A quadrilateral in the magnetic field B = 2

The vertices are (0, 0), (1, 0), (6, 1) and (4, 4). Bound the lowest eigenvalue λ₁ of the continuum (−i∇ − A)², with curl A = B and hard walls.

Bounds, including that on |A|, are rounded outwards (lower ones down, upper ones up). Percentages come from the printed bounds.

The flux is 2×10.5/2π = 3.34 quanta. Take A = B(0.1x − 0.7y + 1.1, 0.3x − 0.1y − 0.8).

corner | A/B | squared
(0, 0) | (1.1, −0.8) | 1.85
(1, 0) | (1.2, −0.5) | 1.69
(6, 1) | (1, 0.9) | 1.81
(4, 4) | (−1.3, 0) | 1.69

So |A| ≤ 1.37B, and by the triangle inequality no √λₙ moves faster than 1.37 per unit of B. If the bound so carried for level n exceeds Ritz value n − 1, Lehmann–Goerisch restores tight lower bounds below n. Each step thus spends at least one level. At B = 0, where Lehmann–Goerisch starts the chain from Liu's bound on a higher level, 2.3780 ≤ λ₁ ≤ 2.3781. Each row carries one bound to the next field, checks it against the Ritz value below it, and encloses λ₁ there.

at the old B | new B | carried bound | Ritz | λ₁
λ₃₃ ≥ 49.25 | 0.02 | (√49.25 − 0.0274)² ≥ 48.86 | λ₃₂ ≤ 47.47 | 2.378 to 2.379
λ₃₂ ≥ 46.60 | 0.04 | (√46.60 − 0.0274)² ≥ 46.22 | λ₃₁ ≤ 45.22 | 2.378 to 2.379
λ₂₇ ≥ 40.91 | 0.08 | (√40.91 − 0.0548)² ≥ 40.21 | λ₂₆ ≤ 38.77 | 2.378 to 2.379
λ₂₄ ≥ 37.00 | 0.1 | (√37.00 − 0.0274)² ≥ 36.66 | λ₂₃ ≤ 35.79 | 2.379 to 2.380
λ₂₃ ≥ 35.38 | 0.12 | (√35.38 − 0.0274)² ≥ 35.05 | λ₂₂ ≤ 34.40 | 2.379 to 2.380
λ₂₂ ≥ 33.85 | 0.22 | (√33.85 − 0.137)² ≥ 32.27 | λ₂₁ ≤ 31.31 | 2.384 to 2.385
λ₁₈ ≥ 29.08 | 0.32 | (√29.08 − 0.137)² ≥ 27.62 | λ₁₇ ≤ 27.30 | 2.391 to 2.392
λ₁₇ ≥ 27.18 | 0.42 | (√27.18 − 0.137)² ≥ 25.77 | λ₁₆ ≤ 25.31 | 2.401 to 2.402
λ₁₆ ≥ 25.21 | 0.48 | (√25.21 − 0.0822)² ≥ 24.39 | λ₁₅ ≤ 24.01 | 2.408 to 2.409
λ₁₅ ≥ 23.87 | 0.5 | (√23.87 − 0.0274)² ≥ 23.60 | λ₁₄ ≤ 23.18 | 2.411 to 2.412
λ₁₄ ≥ 23.08 | 0.66 | (√23.08 − 0.2192)² ≥ 21.02 | λ₁₃ ≤ 20.80 | 2.435 to 2.436
λ₁₃ ≥ 20.75 | 0.72 | (√20.75 − 0.0822)² ≥ 20.00 | λ₁₂ ≤ 19.79 | 2.446 to 2.447
λ₁₂ ≥ 19.73 | 0.82 | (√19.73 − 0.137)² ≥ 18.53 | λ₁₁ ≤ 18.36 | 2.466 to 2.467
λ₁₁ ≥ 18.26 | 0.86 | (√18.26 − 0.0548)² ≥ 17.79 | λ₁₀ ≤ 17.59 | 2.475 to 2.476
λ₁₀ ≥ 17.56 | 1.04 | (√17.56 − 0.2466)² ≥ 15.55 | λ₉ ≤ 15.42 | 2.520 to 2.521
λ₉ ≥ 15.38 | 1.2 | (√15.38 − 0.2192)² ≥ 13.70 | λ₈ ≤ 13.53 | 2.566 to 2.567
λ₇ ≥ 13.08 | 1.42 | (√13.08 − 0.3014)² ≥ 10.99 | λ₆ ≤ 10.92 | 2.640 to 2.641
λ₆ ≥ 10.90 | 1.56 | (√10.90 − 0.1918)² ≥ 9.670 | λ₅ ≤ 9.471 | 2.693 to 2.694
λ₅ ≥ 9.468 | 1.72 | (√9.468 − 0.2192)² ≥ 8.167 | λ₄ ≤ 8.061 | 2.760 to 2.761
λ₄ ≥ 8.056 | 1.96 | (√8.056 − 0.3288)² ≥ 6.297 | λ₃ ≤ 6.210 | 2.870 to 2.871
λ₃ ≥ 6.208 | 2 | (√6.208 − 0.0548)² ≥ 5.937 | λ₂ ≤ 4.419 | 2.89056 to 2.89057

After 21 steps with 686 quintic functions (5.4 s), 2.89056 ≤ λ₁ ≤ 2.89057, a width of 0.0020% of the magnetic shift, which is about 2.89057 − 2.3780 = 0.51257. Also 4.418 ≤ λ₂ ≤ 4.419. The Landau bound λ₁ ≥ B reaches 69% of λ₁, and the diamagnetic bound, which is the field-free 2.3780, reaches 82%. Uncertified, the field-free state has the position covariance C ≈ [0.383, 0.076; 0.076, 0.256], so its shift B² det C/tr C ≈ 0.578 in the best linear gauge is 1.13 times the true one.